22 free fermions in a polyomino of 16 squares

· A B · · ·
· C D E F ·
G H I J K L
· M N O P ·

A to P are unit squares. Spinless fermions fill the lowest 22 levels λₙ of the continuum −∇² in their union, which has hard walls. Bound each level and the total energy. Which level is sin πx sin πy?

Bounds are rounded outwards (lower ones down, upper ones up). Gaps and percentages come from the printed bounds.

With area 16, the Li–Yau bound on the sum is 2π×22²/16 ≥ 190.0. Cutting the region into rectangles, and freeing each side that isn't entirely wall, lowers every level. A rectangle's levels are π² times the sum of (half-waves/length)² along x and y:

piece | size | hard on | levels/π²
ABCD | 2×2 | left, top | (1/4)² + (1/4)² = 1/8; (1/4)² + (3/4)² = 5/8; (3/4)² + (1/4)² = 5/8; (3/4)² + (3/4)² = 9/8; (1/4)² + (5/4)² = 13/8; (5/4)² + (1/4)² = 13/8; too high: (3/4)² + (5/4)² = 17/8
EF | 2×1 | right, top | (1/4)² + (1/2)² = 5/16; (3/4)² + (1/2)² = 13/16; too high: (5/4)² + (1/2)² = 29/16
G | 1×1 | left, bottom, top | (1/2)² + 1 = 5/4; too high: (3/2)² + 1 = 13/4
HIJKMNOP | 4×2 | bottom | 0 + (1/4)² = 1/16; (1/4)² + (1/4)² = 1/8; (1/2)² + (1/4)² = 5/16; 0 + (3/4)² = 9/16; (1/4)² + (3/4)² = 5/8; (3/4)² + (1/4)² = 5/8; (1/2)² + (3/4)² = 13/16; 1 + (1/4)² = 17/16; (3/4)² + (3/4)² = 9/8; 0 + (5/4)² = 25/16; 1 + (3/4)² = 25/16; (1/4)² + (5/4)² = 13/8; (5/4)² + (1/4)² = 13/8; too high: (1/2)² + (5/4)² = 29/16
L | 1×1 | right, bottom, top | (1/2)² + 1 = 5/4; too high: (3/2)² + 1 = 13/4

Hard partitions raise every level:

piece | size | levels/π²
AB | 2×1 | (1/2)² + 1 = 5/4; 1 + 1 = 2; too high: (3/2)² + 1 = 13/4
CDEFHIJKMNOP | 4×3 | (1/4)² + (1/3)² = 25/144; (1/2)² + (1/3)² = 13/36; (1/4)² + (2/3)² = 73/144; (3/4)² + (1/3)² = 97/144; (1/2)² + (2/3)² = 25/36; (3/4)² + (2/3)² = 145/144; (1/4)² + 1 = 17/16; 1 + (1/3)² = 10/9; (1/2)² + 1 = 5/4; 1 + (2/3)² = 13/9; (3/4)² + 1 = 25/16; (5/4)² + (1/3)² = 241/144; (1/4)² + (4/3)² = 265/144; 1 + 1 = 2; (5/4)² + (2/3)² = 289/144; (1/2)² + (4/3)² = 73/36; (3/4)² + (4/3)² = 337/144; (3/2)² + (1/3)² = 85/36; too high: (5/4)² + 1 = 41/16
G, L | 1×1 | 1 + 1 = 2; too high: 1 + 2² = 5

Crouzeix–Raviart levels μₙ on triangles of diameter at most h give 1/λₙ ≤ 1/μₙ + (0.1893h)² (Liu). This proves λ₂₅ ≥ 24.7, which lets the Lehmann–Goerisch method turn 24 piecewise polynomial Ritz functions into lower bounds. Level by level, there are four lower bounds and two upper ones:

n | ≥ cut | ≥ enclosing 6×4 box | ≥ Liu | ≥ Lehmann | ≤ Ritz | ≤ partitioned
1 | 0.61 | 0.89 | 1.50 | 1.5179 | 1.5180 | 1.72
2 | 1.23 | 1.71 | 3.02 | 3.0506 | 3.0508 | 3.57
3 | 1.23 | 2.74 | 4.11 | 4.1406 | 4.1407 | 5.01
4 | 3.08 | 3.08 | 5.64 | 5.6922 | 5.6923 | 6.65
5 | 3.08 | 3.56 | 5.87 | 5.9346 | 5.9348 | 6.86
6 | 5.55 | 4.93 | 7.49 | 7.5594 | 7.5595 | 9.94
7 | 6.16 | 5.00 | 8.94 | 9.0782 | 9.0783 | 10.49
8 | 6.16 | 5.82 | 9.36 | 9.4888 | 9.4890 | 10.97
9 | 6.16 | 6.64 | 10.45 | 10.5471 | 10.5473 | 12.34
10 | 6.16 | 6.85 | 11.66 | 11.8426 | 11.8427 | 12.34
11 | 8.01 | 7.47 | 12.06 | 12.2032 | 12.2033 | 14.26
12 | 8.01 | 8.01 | 12.60 | 12.7729 | 12.7731 | 15.43
13 | 10.48 | 9.32 | 14.26 | 14.4929 | 14.4930 | 16.52
14 | 11.10 | 9.93 | 14.71 | 14.9342 | 14.9344 | 18.17
15 | 11.10 | 10.14 | 15.81 | 16.0587 | 16.0589 | 19.74
16 | 12.33 | 10.48 | 16.92 | 17.1710 | 17.1716 | 19.74
17 | 12.33 | 10.96 | 17.37 | 17.6367 | 17.6370 | 19.74
18 | 15.42 | 12.33 | 18.75 | 19.0665 | 19.0676 | 19.74
19 | 15.42 | 12.33 | 18.95 | 19.3177 | 19.3185 | 19.81
20 | 16.03 | 12.40 | 19.35 | 19.7391 | 19.7393 | 20.02
21 | 16.03 | 14.05 | 21.56 | 22.0160 | 22.0191 | 23.10
22 | 16.03 | 14.25 | 21.67 | 22.1062 | 22.1099 | 23.31

Below, bracketing sums the cut and partitioned columns, and the finer Liu row and the last row sum theirs. The other rows are separate runs. Rows with a polynomial degree use Lehmann–Goerisch and Ritz, on meshes that are plain or graded towards the re-entrant corners. Liu's totals are compared with the last upper bound.

method | size | total ≥ | total ≤ | gap/upper | time
bracketing | 5 and 4 pieces | 191 | 310 | 38% | –
Liu, h = 0.50 | 364 edges | 224.3 | – | 19% | 80 ms
Liu, h = 0.13 | 6064 edges | 272.0 | – | 1.6% | 1.2 s
degree 2 | 109 functions | no bound, as Ritz value 24 is 28.47 | 301.2 | – | 10 ms
degree 3 | 259 functions | 257 | 279 | 7.9% | 40 ms
degree 3, graded | 769 functions | 264 | 278 | 5.0% | 0.1 s
degree 5, graded | 3651 functions | 276.367 | 276.380 | 0.0047% | 0.5 s

The function sin πx sin πy vanishes on every grid line, so 2π² = 19.739… is an exact level. Only the enclosure of λ₂₀ contains it, so it is that level, and simple. It has 16 nodal domains, where Courant's theorem allows 20.